Ising model on the honeycomb bilayer, with J₁, J₁′, J₂, W and h

The infinite honeycomb bilayer consists of the integer points (x, y, z) with z = 0 or 1 and x − y not divisible by 3, with metric R² = x² + xy + y² + z². Each site has a spin σ = ±1, and H = Σ J σᵢσⱼ + Σ W σᵢσⱼσₖ − Σ h σᵢ, counting each pair once, with couplings labelled by symmetry class. W acts on every image of the right triangle (1,0,0), (0,1,0), (1,0,1) (3 per site).

class | R² | example | pairs per site
1 | 1 | (1,0,0) to (0,1,0), Δz = 0 | 3/2
1′ | 1 | (1,0,0) to (1,0,1), Δz = ±1 | 1/2
2 | 2 | (0,1,0) to (1,0,1) | 3/2

Bound the ground-state energy per site, E₀, for (J₁, J₁′, J₂, W, h) = (5, 1, 1, 1, 2), (6, 5, 3, 1, 21) and (−4, −2, 1, −1, 2).

With spatial averages M = ⟨σ⟩, C = ⟨σᵢσⱼ⟩ and T = ⟨σᵢσⱼσₖ⟩, the energy per site is E = (3/2)J₁C₁ + (1/2)J₁′C₁′ + (3/2)J₂C₂ + 3WT − hM. An inequality that holds in every state of a small cluster can be averaged over all the cluster's symmetry images. That makes it a linear constraint on these moments in any configuration, periodic or not. Below, a, b, c, … are the values on a cluster's sites, in order, and brackets give the classes of their pairs. Each step adds a constraint that the last optimum violates, and minimizes E again. The steps were picked from a wider search, with the final certificate known.

For (5, 1, 1, 1, 2), E = −2M + (15/2)C₁ + (1/2)C₁′ + (3/2)C₂ + 3T. Term by term, E ≥ −29/2 at the moments (M, C₁, C₁′, C₂, T) = (1, −1, −1, −1, −1).
On the pair a (0,1,0), b (1,0,1) [in class 2], L₁ = ⟨(1−a)(1−b)⟩ = 1 − 2M + C₂ ≥ 0. It was −2 at the last optimum; now linear programming gives E ≥ −25/2 at (0, −1, −1, −1, −1).
On the right triangle a (1,0,0), b (0,1,0), c (1,0,1) [ab in class 1; ac in 1′; bc in 2], ⟨(a+b+c)²⟩ = 3 + 2C₁ + 2C₁′ + 2C₂ ≥ 1, as the sum is odd, so L₂ = 1 + C₁ + C₁′ + C₂ ≥ 0. It was −2; now E ≥ −23/2 at (1, −1, −1, 1, −1).
On (1,0,0), (0,1,0), (1,0,1) [ab in 1; ac in 1′; bc in 2; abc in T], L₃ = ⟨(1−a)(1−b)(1+c)⟩ = 1 − M + C₁ − C₁′ − C₂ + T ≥ 0. It was −2; now E ≥ −19/2 at (−1, −1, 1, −1, −1).
On (1,0,0), (0,1,0) [in class 1], L₄ = ⟨(1+a)(1+b)⟩ = 1 + 2M + C₁ ≥ 0. It was −2; now E ≥ −17/2 at (0, −1, 1, −1, 0).
The certificate is E + 17/2 = 4L₂ + 3L₃ + (1/2)L₄ + (1/2)(1 − C₁′) + (1/2)(1 + C₂), in which no term is negative. From above, a search of periodic cells suggests σ = −1 only where x − y ≡ 2 mod 3 (4-site cell). Per cell 6 of 6, 0 of 2 and 6 of 6 pairs are antiparallel, which matches the optimum, so E₀ = −17/2.
Relative to the ordering energy (a uniformly random configuration’s energy minus this one’s), 17/2, the gap went 71%, 47%, 35%, 12%, 0, and dropping one constraint reopens it to 47% (L₂), 35% (L₃) or 12% (L₄). For general couplings the multipliers are (3J₁ − 9W + h)/2 on L₂, 3W on L₃, (3W − h)/2 on L₄, (3J₁ − J₁′ − 15W + h)/2 on (1 − C₁′) and (3J₂ + 15W − 3J₁ − h)/2 on (1 + C₂). Varying h alone, the proof holds for 1 ≤ h ≤ 3.

For (6, 5, 3, 1, 21), E = −21M + 9C₁ + (5/2)C₁′ + (9/2)C₂ + 3T. With L₁ to L₄, E ≥ −25 at (1, −1, −1, 1, 1).
On the sites of L₄, L₅ = ⟨(1−a)(1−b)⟩ = 1 − 2M + C₁ ≥ 0. It was −2; now E ≥ −16 at (1/2, 0, −1, 0, −1).
On (1,0,0), (1,0,1) [in class 1′], L₆ = ⟨(1−a)(1−b)⟩ = 1 − 2M + C₁′ ≥ 0. It was −1; now E ≥ −46/3 at (1/3, −1/3, −1/3, −1/3, −1).
On the square a (1,0,0), b (0,1,0), c (1,0,1), d (0,1,1) [ab, cd in 1; ac, bd in 1′; ad, bc in 2], ⟨(a+b+c+d−1)²⟩ = 5 − 8M + 4C₁ + 4C₁′ + 4C₂ ≥ 1, so L₇ = 1 − 2M + C₁ + C₁′ + C₂ ≥ 0. It was −2/3; now E ≥ −12 at (1/2, 0, 0, 0, −1/2).
The certificate is E + 12 = (5/2)L₁ + 3L₃ + L₅ + (1/2)L₆ + 5L₇. Take σ = −1 only where x − y − z ≡ 2 mod 3 (4-site cell). Per cell 3 of 6, 1 of 2 and 3 of 6 pairs are antiparallel, which matches the optimum, so E₀ = −12.
Relative to the ordering energy, 12, the gap went 108%, 33%, 28%, 0, and dropping one constraint reopens it to 42% (L₁), 17% (L₃), 7.1% (L₅), 8.3% (L₆) or 28% (L₇). As C₂ = (1/2)L₁ − (1/2)L₅ − (1/2)L₆ + (1/2)L₇, any configuration within ε of E₀ has −ε ≤ C₂ ≤ (1/5)ε.

For (−4, −2, 1, −1, 2), E = −2M − 6C₁ − C₁′ + (3/2)C₂ − 3T. With L₁ to L₇, E ≥ −23/2 at (0, 1, 1, −1, 1).
On the sites of L₂, (b+c−a)² ≥ 1 gives L₈ = 1 − C₁ − C₁′ + C₂ ≥ 0. It was −2; now E ≥ −21/2 at (1, 1, 1, 1, 1).
The certificate is E + 21/2 = L₁ + (1/2)L₈ + (11/2)(1 − C₁) + (1/2)(1 − C₁′) + 3(1 − T). Take σ = +1 everywhere. Per cell 0 of 6, 0 of 2 and 0 of 6 pairs are antiparallel, which matches the optimum, so E₀ = −21/2.
Relative to the ordering energy, 21/2, the gap went 9.5%, 0, and dropping one constraint reopens it to 9.5% (L₈). Dropping just L₁ costs nothing. For general couplings the multipliers are h/2 on L₁, (3J₂ − h)/2 on L₈, (h − 3J₁ − 3J₂)/2 on (1 − C₁), (h − J₁′ − 3J₂)/2 on (1 − C₁′) and −3W on (1 − T). Varying h alone, the proof holds for 1 ≤ h ≤ 3.

The searches whose results were kept took 0.6 s.